Ground-state phase diagram of the hard-core lattice gas on the Shastry–Sutherland lattice

The infinite Shastry–Sutherland lattice has sites (1,−2), (−2,−1), (2,1), (−1,2), repeated with periods (6,0) and (0,6), with metric R² = x² + y². Each site has an occupation n = 0 or 1, and H = Σ V nᵢnⱼ − Σ μ nᵢ, counting each pair once, with couplings labelled by symmetry class. No two particles may form a pair of class 1, 2, 3, 4 or 5.

class | R² | example | pairs per site
1 | 8 | (4,−1) to (2,1) | 1/2
2 | 10 | (2,1) to (−1,2) | 2
3 | 20 | (−2,−1) to (2,1) | 1
4 | 32 | (1,−2) to (5,2) | 1/2
5 | 34 | (1,−2) to (−4,1) | 2
6 | 36 | (−4,1) to (2,1) | 2
7 | 58 | (−5,−2) to (2,1) | 2

Bound the ground-state energy per site, E₀, for all real V₆, V₇ and μ.

With spatial averages θ = ⟨n⟩ and P = ⟨nᵢnⱼ⟩, the energy per site is E = −μθ + 2V₆P₆ + 2V₇P₇. An inequality that holds in every state of a small cluster can be averaged over all the cluster's symmetry images. That makes it a linear constraint on these moments in any configuration, periodic or not. Below, a, b, c, … are the values on a cluster's sites, in order, and brackets give the classes of their pairs.

On the triangle a (1,−2), b (2,1), c (8,1) [ab excluded; bc in class 6; ac in 7], the integer N = a+b−c has ⟨N⟩ = θ and ⟨N²⟩ = 3θ − 2P₆ − 2P₇, so N(N−1) ≥ 0 gives L₁ = θ − P₆ − P₇ ≥ 0.
On the triangle a (1,−2), b (5,2), c (−2,5) [ab excluded; ac, bc in 7], (a+b−c)(a+b−c−1) ≥ 0 gives L₂ = θ − 2P₇ ≥ 0.
On a (1,−2), b (−2,−1), c (4,−1), d (2,1), e (−1,2), f (5,2), g (1,4) [ab, ac, ad, ae, af, bd, be, bg, cd, ce, cf, cg, de, df, dg, eg, fg excluded; ag, bc, ef in 6; bf in 7], N = a+b+c+d+e+f+g has ⟨N⟩ = 7θ and ⟨N²⟩ = 7θ + 6P₆ + 2P₇, so (N−1)(N−2) ≥ 0 gives L₃ = 1 − 7θ + 3P₆ + P₇ ≥ 0.
On a (2,−5), b (5,−4), c (1,−2), d (7,−2), e (−2,−1), f (4,−1), g (2,1), k (8,1), l (−1,2), m (5,2), o (1,4), p (4,5), add these lines, whose means follow the arrows:
  −(a + b + d + e + k + l + o + p) − 2(c + f + g + m) → −16θ
  ag + bm + cd + co + ef + fp + gk + lm → 8P₆
  al + am + be + ck + cp + dp + em + ko → 8P₇
Over 53 allowed states the least sum is −2, so L₄ = 1 − 8θ + 4P₆ + 4P₇ ≥ 0.
On a (−1,−4), b (5,−4), c (1,−2), d (7,−2), e (−2,−1), f (4,−1), g (−4,1), k (2,1), l (−1,2), m (5,2), o (1,4), p (7,4), r (−2,5), s (4,5), t (2,7), add:
  e + s − (a + c + g + m + p + t) − 2(k + l + o) → −10θ
  2(bm + cd) + al + co + er + gk + kt + lm + op + rs − (ef + fs) → 10P₆
  −(cr + mr) − 2(be + cs + ds + em) → −10P₇
  ao + lp − (fg + ft) → 0, in a further class 8, with R² = 68
  2gt − 2es → 0, in a further class 9, with R² = 72
  am + cp − 2fr → 0, in a further class 9′, with R² = 72
Over 152 allowed states the least sum is −2, so L₅ = 1 − 5θ + 5P₆ − 5P₇ ≥ 0.

These, with the obvious P₆ ≥ 0 and P₇ ≥ 0, enclose a polytope with 6 vertices. As E is linear, its least value at a vertex bounds E₀ from below.

vertex | k with Lₖ = 0 | θ | P₆ | P₇ | E
I | 1, 3, 4 | 1/4 | 1/4 | 0 | (2V₆ − μ)/4
II | 1, 2 | 0 | 0 | 0 | 0
III | 4 | 1/8 | 0 | 0 | −μ/8
IV | 1, 2, 3, 5 | 1/5 | 1/10 | 1/10 | (V₆ + V₇ − μ)/5
V | 3, 4, 5 | 3/20 | 0 | 1/20 | (2V₇ − 3μ)/20
VI | 2, 5 | 2/15 | 0 | 1/15 | (2V₇ − 2μ)/15

Periodic structures realize these:
I: particles only where x − y ≡ 2 mod 3 (4-site cell).
II: the empty lattice.
III: particles only where x − y ≡ 5 mod 12 (8-site cell).
IV: particles only where y ≡ 1, 8 mod 15 (20-site cell).
V: particles only where 4x + y ≡ 0, 5 mod 15 (20-site cell).
VI: particles only at (−7,−10), (4,−7), (−5,−2), (2,1), (10,5), (−1,8), (8,13), (1,16), with periods (18,0), (0,30) (60-site cell).

As all 6 are realized, the bound is always exact. A realized vertex is a ground state wherever no adjacent vertex (in brackets) is lower:
I: μ ≥ 2V₆ (II), μ ≥ 4V₆ (III), 4V₇ + μ ≥ 6V₆ (IV), V₇ + μ ≥ 5V₆ (V).
II: 2V₆ ≥ μ (I), μ ≤ 0 (III), V₆ + V₇ ≥ μ (IV), V₇ ≥ μ (VI).
III: 4V₆ ≥ μ (I), μ ≥ 0 (II), 4V₇ ≥ μ (V).
IV: 6V₆ ≥ 4V₇ + μ (I), μ ≥ V₆ + V₇ (II), μ ≥ 4V₆ + 2V₇ (V), μ ≥ 3V₆ + V₇ (VI).
V: 5V₆ ≥ V₇ + μ (I), μ ≥ 4V₇ (III), 4V₆ + 2V₇ ≥ μ (IV), 2V₇ + μ ≥ 0 (VI).
VI: μ ≥ V₇ (II), 3V₆ + V₇ ≥ μ (IV), 2V₇ + μ ≤ 0 (V).

The last table starts from the box in which each moment has its own range, and admits the Lₖ by cluster size. It counts the region's vertices and those that a structure realizes. The searches whose results were kept took 0.1 s, with candidate clusters and inequalities already listed.

inequalities | vertices | realized | relative volume
none | 8 | 1 | 1360
up to 3 sites | 5 | 1 | 171
up to 7 sites | 5 | 3 | 1.06
up to 12 sites | 6 | 5 | 1.01
up to 15 sites | 6 | 6 | 1.00